A sum of squares for the Ising model in a tilted field on a pentagon

Each site has a spin ½ with Pauli matrices X, Y, Z, and a string is a product of these. Enclose the lowest eigenvalue E₀ of
  (a) H = Z₁Z₂ + Z₁Z₅ + Z₂Z₃ + Z₃Z₄ + Z₄Z₅ − X₁ − X₂ − X₃ − X₄ − X₅ − Z₁ − Z₂ − Z₃ − Z₄ − Z₅
  (b) H = −Z₁Z₂ − Z₁Z₅ − Z₂Z₃ − Z₃Z₄ − Z₄Z₅ − X₁ − X₂ − X₃ − X₄ − X₅ − Z₁ − Z₂ − Z₃ − Z₄ − Z₅
  (c) H = Z₁Z₂ + Z₁Z₅ + Z₂Z₃ + Z₃Z₄ + Z₄Z₅ − 2X₁ − 2X₂ − 2X₃ − 2X₄ − 2X₅ − Z₁ − Z₂ − Z₃ − Z₄ − Z₅

Bounds are rounded outwards (lower ones down, upper ones up). Percentages come from the rounded numbers as printed.

(a) Giving each term its own lowest eigenvalue, E₀ ≥ −15. The aim is to write the energy as a constant plus squares A†A, whose means cannot be negative. H is unchanged by the site permutations (1 2 3 4 5) and (1 2)(3 5). Average the ground state over the group that these generate, and write ≃ between operators that then have equal means. Then H ≃ 5Z₁Z₂ − 5X₁ − 5Z₁. In A†A, two strings with real coefficients leave a cross term only if they commute, and a relative factor i reverses that. Take
  A₁ = 11 + 7Z₄Z₅ − 10X₅ + Z₁ − 3Z₄ − 3Z₅ − 2iY₅ + 3iZ₁Y₅ − iZ₄Y₅ + 2Z₁Z₄ − Z₂Z₅
    A₁†A₁ = 308 + 152Z₄Z₅ − 222X₅ − 2Z₁ − 100Z₄ − 148Z₅ + 32Z₁Z₄ − 22Z₂Z₅ + 2Z₁Z₄Z₅ + 38Z₄X₅ + 2Z₁Z₄X₅ + 82Z₁Z₅ − 14Z₂Z₄ − 38Z₁X₅ − 2Z₁Z₂Z₅ + 6Z₂Z₄Z₅ + 6Z₂ + 4Z₂X₅ − 6Z₁Z₂X₅ + 2Z₂Z₄X₅ − 4Z₁Z₂Z₄Z₅ ≃ 308 + 234Z₁Z₂ − 222X₁ − 244Z₁ − 4Z₁Z₃ + 2Z₁X₂Z₃ + 6Z₁Z₂Z₄ + 4Z₁X₃ − 6Z₁Z₂X₃ + 2Z₁X₂Z₄ − 4Z₁Z₂Z₃Z₄
Let W = A₁†A₁, and compare it with the energy term by term:
operator | coefficient in W | in 48H
Z₁Z₂ | 234 | 240
X₁ | −222 | −240
Z₁ | −244 | −240
Z₁Z₃ | −4 | 0
Z₁X₂Z₃ | 2 | 0
Z₁Z₂Z₄ | 6 | 0
Z₁X₃ | 4 | 0
Z₁Z₂X₃ | −6 | 0
Z₁X₂Z₄ | 2 | 0
Z₁Z₂Z₃Z₄ | −4 | 0
1 | 308 | 0
So 48H ≃ W − 308 + 6Z₁Z₂ − 18X₁ + 4Z₁ + 4Z₁Z₃ − 2Z₁X₂Z₃ − 6Z₁Z₂Z₄ − 4Z₁X₃ + 6Z₁Z₂X₃ − 2Z₁X₂Z₄ + 4Z₁Z₂Z₃Z₄. As ⟨W⟩ ≥ 0 and no string's mean exceeds 1 in size, E₀ ≥ (−308 − 6 − 18 − 4 − 4 − 2 − 6 − 4 − 6 − 2 − 4)/48 = −91/12 ≥ −7.5834.

For an upper bound, take these blocks side by side (unnormalized, with Z = 1 on ↑):
  3|↑↑⟩ + 4|↑↓⟩ + 4|↓↑⟩ + 2|↓↓⟩ on sites 1 and 5, with ⟨X₁⟩ = ⟨X₅⟩ = 8/9, ⟨Z₁⟩ = ⟨Z₅⟩ = 1/9, ⟨Z₁Z₅⟩ = −19/45
  4|↑↑↑⟩ + 3|↑↑↓⟩ + 7|↑↓↑⟩ + 2|↑↓↓⟩ + 3|↓↑↑⟩ + 3|↓↑↓⟩ + 2|↓↓↑⟩ + |↓↓↓⟩ on sites 2, 3 and 4, with ⟨X₂⟩ = ⟨X₄⟩ = 74/101, ⟨Z₂⟩ = ⟨Z₄⟩ = 55/101, ⟨X₃⟩ = 86/101, ⟨Z₃⟩ = −15/101, ⟨Z₂Z₃⟩ = ⟨Z₃Z₄⟩ = −41/101
A term's mean is the product of its parts' means in the blocks. This gives ⟨H⟩ = (1/9)·(55/101) − 19/45 − 41/101 − 41/101 + (55/101)·(1/9) − 8/9 − 74/101 − 86/101 − 74/101 − 8/9 − 1/9 − 55/101 + 15/101 − 55/101 − 1/9 ≤ −6.3705.

Hence −7.5834 ≤ E₀ ≤ −6.3705, a gap of 19% of the trial energy's depth below the spectrum's mean (at 0). Numerically (uncertified) E₀ ≈ −6.7213, so the lower bound has 71% of the slack.

(b) Term by term, E₀ ≥ −15. Average as before. Then H ≃ −5Z₁Z₂ − 5X₁ − 5Z₁. Take
  A₁ = 5 − 2Z₁Z₅ − 2X₅ − 3Z₅
    A₁² = 42 − 20Z₁Z₅ − 20X₅ − 30Z₅ + 12Z₁ ≃ 42 − 20Z₁Z₂ − 20X₁ − 18Z₁
Let W = A₁²:
operator | in W | in 4H
Z₁Z₂ | −20 | −20
X₁ | −20 | −20
Z₁ | −18 | −20
1 | 42 | 0
So 4H ≃ W − 42 − 2Z₁. Thus E₀ ≥ (−42 − 2)/4 = −11.

For an upper bound, take these blocks side by side:
  6|↑↑⟩ + |↑↓⟩ + |↓↑⟩ on sites 1 and 2, with ⟨X₁⟩ = ⟨X₂⟩ = 6/19, ⟨Z₁⟩ = ⟨Z₂⟩ = 18/19, ⟨Z₁Z₂⟩ = 17/19
  5|↑⟩ + |↓⟩ on site 3, with ⟨X₃⟩ = 5/13, ⟨Z₃⟩ = 12/13
  6|↑↑⟩ + |↑↓⟩ + |↓↑⟩ on sites 4 and 5, with ⟨X₄⟩ = ⟨X₅⟩ = 6/19, ⟨Z₄⟩ = ⟨Z₅⟩ = 18/19, ⟨Z₄Z₅⟩ = 17/19
This gives ⟨H⟩ = −17/19 − (18/19)·(18/19) − (18/19)·(12/13) − (12/13)·(18/19) − 17/19 − 6/19 − 6/19 − 5/13 − 6/19 − 6/19 − 18/19 − 18/19 − 12/13 − 18/19 − 18/19 ≤ −10.7962.

Hence −11 ≤ E₀ ≤ −10.7962, a gap of 1.9% of the trial energy's depth below the spectrum's mean (at 0). Numerically E₀ ≈ −10.8324, so the lower bound has 82% of the slack.

(c) Term by term, E₀ ≥ −20. Average as before. Then H ≃ 5Z₁Z₂ − 10X₁ − 5Z₁. Take
  A₁ = 6 + 3Z₄Z₅ − 6X₄ − 2Z₄
    A₁² = 85 + 36Z₄Z₅ − 72X₄ − 24Z₄ − 12Z₅ ≃ 85 + 36Z₁Z₂ − 72X₁ − 36Z₁
Let W = 5A₁²:
operator | in W | in 36H
Z₁Z₂ | 5·36 = 180 | 180
X₁ | 5·(−72) = −360 | −360
Z₁ | 5·(−36) = −180 | −180
1 | 5·85 = 425 | 0
So 36H ≃ W − 425. As ⟨W⟩ ≥ 0, E₀ ≥ −425/36 ≥ −11.8056.

For an upper bound, take these blocks side by side:
  2|↑↑⟩ + 2|↑↓⟩ + 2|↓↑⟩ + |↓↓⟩ on sites 1 and 2, with ⟨X₁⟩ = ⟨X₂⟩ = 12/13, ⟨Z₁⟩ = ⟨Z₂⟩ = 3/13, ⟨Z₁Z₂⟩ = −3/13
  4|↑↑↑⟩ + 4|↑↑↓⟩ + 5|↑↓↑⟩ + 3|↑↓↓⟩ + 4|↓↑↑⟩ + 4|↓↑↓⟩ + 3|↓↓↑⟩ + 2|↓↓↓⟩ on sites 3, 4 and 5, with ⟨X₃⟩ = ⟨X₅⟩ = 106/111, ⟨Z₃⟩ = ⟨Z₅⟩ = 7/37, ⟨X₄⟩ = 104/111, ⟨Z₄⟩ = 17/111, ⟨Z₃Z₄⟩ = ⟨Z₄Z₅⟩ = −7/37
This gives ⟨H⟩ = −3/13 + (3/13)·(7/37) + (3/13)·(7/37) − 7/37 − 7/37 − 2·(12/13) − 2·(12/13) − 2·(106/111) − 2·(104/111) − 2·(106/111) − 3/13 − 3/13 − 7/37 − 17/111 − 7/37 = −1210/111 ≤ −10.9009.

Hence −11.8056 ≤ E₀ ≤ −10.9009, a gap of 8.3% of the trial energy's depth below the spectrum's mean (at 0). Numerically E₀ ≈ −11.1475, so the lower bound has 73% of the slack.